Rydberg blockade on a 14-site patch of the kagome lattice, at detuning Δ = 1

14 atoms sit on a triangular grid of spacing 1 (dots are empty):
 .   1   .   .
   2   .   .   .
 3   4   5   6
   .   7   .   8
 9  10  11  12
  13   .   .   .
 .  14   .   .
A radius of 1.3 blockades 18 pairs: 1–2, 2–3, 2–4, 3–4, 4–5, 4–7, 5–6, 5–7, 6–8, 7–10, 7–11, 8–12, 9–10, 9–13, 10–11, 10–13, 11–12, 13–14. No such pair may be doubly excited. In units of half the Rabi frequency, H = −Σ σˣᵢ − Δk on the allowed configurations, where k counts excited atoms and Δ = 1. Bound the lowest energy E₀.

Bounds, including those on Hψ/ψ, ⟨k⟩ and the cliques' levels, are rounded outwards (lower ones down, upper ones up). Widths come from the printed bounds.

Keeping the blockade only inside the cliques {1}, {2,3,4}, {5,7}, {6,8}, {9,10,13}, {11,12}, {14} enlarges the space, which can only lower the energy. Each clique is then a superatom whose drive grows as √size, with lowest level −(1 + √(1 + 4×3))/2 > −2.303, −(1 + √(1 + 4×2))/2 = −2 and −(1 + √(1 + 4×1))/2 > −1.619, so E₀ ≥ −2×2.303 − 3×2 − 2×1.619 = −13.844.

Off-diagonal elements are ≤ 0, so E₀ ≥ min Hψ/ψ for any ψ > 0 (Barta). The N(k) configurations with k excitations leave at most F(k) atoms free to be excited. Take ψ = 1ᵏ. Then Hψ/ψ (last column) is lowest for an excited set that leaves the most free:
k | N | such a set | its free atoms | F | −k − k − F ≥
0 | 1 | {} | {1…14} | 14 | −14
1 | 14 | {1} | {3…14} | 12 | −14
2 | 73 | {1,3} | {5…14} | 10 | −14
3 | 179 | {1,3,14} | {5…12} | 8 | −14
4 | 214 | {1,3,9,14} | {5,6,7,8,11,12} | 6 | −14
5 | 119 | {1,3,5,8,11} | {9,13,14} | 3 | −13
6 | 28 | {1,3,5,8,9,11} | {14} | 1 | −13
7 | 2 | {1,3,5,8,9,11,14} | {} | 0 | −14
So this ψ gives E₀ ≥ −14.00. From above, ψ = 1.1ᵏ weights the rows by N×1.21ᵏ ≈ 1, 16.9, 107, 317, 459, 309, 87.9, 7.59. The unrounded weights give ⟨k⟩ ≥ 3.939, so E₀ ≤ −(1 + 2/1.1)⟨k⟩ ≤ −11.10.

Now let ψ be any function of k. Barta gives E₀ ≥ −13.55 if every ratio r(k) = ψ(k+1)/ψ(k) has F(k)r(k) ≤ 13.55 − k − k/r(k−1). Rounding each down:
  r(0) = 13.55/14 → 0.967
  r(1) = (13.55 − 1 − 1/0.967)/12 → 0.959
  r(2) = (13.55 − 2 − 2/0.959)/10 → 0.946
  r(3) = (13.55 − 3 − 3/0.946)/8 → 0.922
  r(4) = (13.55 − 4 − 4/0.922)/6 → 0.868
  r(5) = (13.55 − 5 − 5/0.868)/3 → 0.929
  r(6) = (13.55 − 6 − 6/0.929)/1 → 1.091
and finally 13.55 − 7 − 7/1.091 ≈ 0.13 ≥ 0. This is a tridiagonal eigenproblem with squared off-diagonals (k+1)F(k) = 14, 24, 30, 32, 30, 18, 7. Rayleigh's upper bound replaces F(k) by its mean (k+1)N(k+1)/N(k), giving 14, 2²×73/14 ≈ 20.9, 3²×179/73 ≈ 22.1, 4²×214/179 ≈ 19.1, 5²×119/214 ≈ 13.9, 6²×28/119 ≈ 8.47, 7²×2/28 ≈ 3.50.

Or each excited atom brings its own factor:
atoms | neighbours | factor | true occupation ≈
1, 14 | 1: {2} | 1.38 | 0.68
3, 9 | 3: {2,4} | 1.27 | 0.61
6, 12 | 6: {5,8} | 1.04 | 0.32
8 | 8: {6,12} | 0.98 | 0.28
2, 13 | 2: {1,3,4} | 0.4 | 0.02
5, 11 | 5: {4,6,7} | 0.98 | 0.28
4, 10 | 4: {2,3,5,7} | 0.54 | 0.04
7 | 7: {4,5,10,11} | 0.89 | 0.25
Of the 630 configurations, none is worse than the first of these three:
  none excited, all free: −2×1.38 − 2×0.4 − 2×1.27 − 2×0.54 − 3×0.98 − 2×1.04 − 0.89 ≥ −13.090
  {1,3,5,8,9,11,14} excited, none free: −7 − 2/1.38 − 2/1.27 − 3/0.98 ≥ −13.086
  {1,4,6,10,12,14} excited, none free: −6 − 2/1.38 − 2/0.54 − 2/1.04 ≥ −13.077
So E₀ ≥ −13.090, against −14.00 with one factor.

Barta's and Rayleigh's bounds, each optimized separately, with parameters counted after symmetry and widths relative to the 4.8131 that driving provably gains below −7:
  ψ(k), from the two tridiagonal eigenvalues (7 parameters): [−13.5445, −11.1704], 49%
  a factor per excited atom (8 parameters): [−13.0809, −11.7013], 29%
  × a function of k (14 parameters): [−12.7585, −11.7150], 22%
  × a factor per free atom (20 parameters, 0.1 s): [−11.9621, −11.7997], 3.4%
  × pair factors at distance 2 in the blockade graph (27 parameters, 0.2 s): [−11.9249, −11.8014], 2.6%
  eigenvector (all 630 configurations): [−11.8132, −11.8131]

Elsewhere ψ(k) gives [−3.15, −2.95] at Δ = −4, [−9.77, −7.98] at Δ = 0, [−18.23, −16.05] at Δ = 2 and [−140.36, −140.17] at Δ = 20. For large Δ the ends approach −7Δ − 7/Δ and −7Δ − 3.50/Δ.